Hydrogen near a hard wall

Let r₁ and r₂ be the distances from z = −2 and z = 2 on the axis. An electron is kept to z > 0, with ψ = 0 on the boundary and H = −½∇² − 1/r₂, in atomic units. Enclose E, the lowest level with L_z = 0, in the 3D continuum.

Bounds are rounded outwards (lower ones down, upper ones up), as are the least and greatest ratios before they are added. Gaps come from the printed numbers.

Removing the wall gives E ≥ −1/2. Moving it up to the nucleus instead gives E ≤ −1/8. The ball of radius 2 about the nucleus fits inside, so a local-energy bound in it gives E ≤ −0.1249.

With ξ, η = (r₁ ± r₂)/4 and ψ = f(ξ)g(η), 2r₁r₂(H − ε)ψ/ψ = α(ξ) + β(η), where
  αf = (1 − ξ²)f″ − 2ξf′ − (8εξ² + 4ξ)f,
  βg = (η² − 1)g″ + 2ηg′ + (8εη² − 4η)g.
For positive f and g that vanish at the wall, min α + min β ≥ 0 proves E ≥ ε, and max α + max β ≤ 0 proves E ≤ ε, since (H − ε)ψ/ψ then has one sign (Barta). Write ε = −p²/8. Put t = (ξ − 1)/(ξ + 1) in f and η = 1 − t in g, with derivatives in t from now on. The form f = e^(−pξ)(ξ + 1)^σ u(t), with σ = 2/p − 1, keeps α bounded. When a quotient's numerator and denominator are expanded in t^j(1 − t)^(n − j), it is a weighted mean of the ratios of their coefficients.

At p = 1.93:
  37249αu = −(37249t − 74498t² + 37249t³)u″ − (37249 − 359358.28t + 34547t²)u′ + (132182.9401 − 49t)u,
  u = 1,
  α = (132182.9401 − 49t)/37249,
  with ratios 132182.9401/37249 ≈ 3.5486, 132133.9401/37249 ≈ 3.5473.
  βg = −(2t − t²)g″ − (2 − 2t)g′ − (7.7249 − 11.4498t + 3.7249t²)g, and a finite β needs g″(1) = 0,
  g = (1 − t)(50 − 55t + 45t² − 23t³ + 13t⁴ − 6t⁵ + 2t⁶) = 50 − 105t + 100t² − 68t³ + 36t⁴ − 19t⁵ + 8t⁶ − 2t⁷,
  β = (−176.245 + 197.3595t − 139.6045t² − 46.2168t³ + 194.6104t⁴ − 139.1305t⁵ − 20.5723t⁶ + 45.249t⁷ − 7.4498t⁸)/(50 − 55t + 45t² − 23t³ + 13t⁴ − 6t⁵ + 2t⁶),
  with ratios −176.245/50 ≈ −3.5249, −1212.6005/345 ≈ −3.5148, −3692.948/1060 ≈ −3.4839, −6609.0143/1892 ≈ −3.4931, −7560.1086/2148 ≈ −3.5196, −5577.0844/1591 ≈ −3.5054, −2616.8474/752 ≈ −3.4799, −732/208 ≈ −3.5192, −92/26 ≈ −3.5385.
Since 3.547 − 3.539 > 0, E ≥ −0.46562.

At p = 1.91:
  36481αu = −(36481t − 72962t² + 36481t³)u″ − (36481 − 348238.84t + 33043t²)u′ + (124800.7561 − 81t)u,
  u = 1,
  α = (124800.7561 − 81t)/36481,
  with ratios 124800.7561/36481 ≈ 3.421, 124719.7561/36481 ≈ 3.419.
  βg = −(2t − t²)g″ − (2 − 2t)g′ − (7.6481 − 11.2962t + 3.6481t²)g,
  g = (1 − t)(44 − 48t + 39t² − 19t³ + 9t⁴ − 3t⁵ + t⁶) = 44 − 92t + 87t² − 58t³ + 28t⁴ − 12t⁵ + 4t⁶ − t⁷,
  β = (−152.5164 + 168.1416t − 131.0099t² + 38.9745t³ + 12.2634t⁴ − 16.076t⁵ − 18.3696t⁶ + 22.2405t⁷ − 3.6481t⁸)/(44 − 48t + 39t² − 19t³ + 9t⁴ − 3t⁵ + t⁶),
  with ratios −152.5164/44 ≈ −3.466, −1051.9896/304 ≈ −3.460, −3224.4779/935 ≈ −3.449, −5757.0297/1671 ≈ −3.445, −6549.2046/1899 ≈ −3.449, −4853.4378/1407 ≈ −3.449, −2307.9063/665 ≈ −3.471, −648/184 ≈ −3.522, −80/23 ≈ −3.478.
Since 3.43 − 3.44 < 0, E ≤ −0.45601.

Polynomials fitted to flatten α and β do better, and are checked exactly. Numerical solutions guide the fits and each ε. The ranges are taken at ε ≈ E, and gaps are relative to the free level's binding 1/2. Degree 2 was dropped as too coarse.
degree | range of α | range of β | lower | upper | relative gap | seconds
3 | 1.9e-7 | 0.55 | −0.54 | −0.42 | 0.24 | 0.2
4 | 1.6e-8 | 0.55 | −0.507 | −0.427 | 0.16 | 0.2
6 | 1.9e-10 | 0.017 | −0.4620 | −0.4597 | 0.0046 | 0.1
8 | 3.5e-12 | 6.0e-4 | −0.460909 | −0.460831 | 1.6e-4 | 0.2
11 | 1.7e-14 | 4.1e-6 | −0.46087066 | −0.46087012 | 1.1e-6 | 0.2
15 | 4.8e-15 | 4.9e-9 | −0.46087038969 | −0.46087038905 | 1.3e-9 | 0.2
α and β approach the separation constants 3.486 and −3.486 (uncertified).

Varying the nucleus's z:
nucleus's z | lower | upper
1.4 | −0.39562 | −0.39561
1.8 | −0.44555 | −0.44554
2 | −0.46088 | −0.46087
2.8 | −0.48973 | −0.48972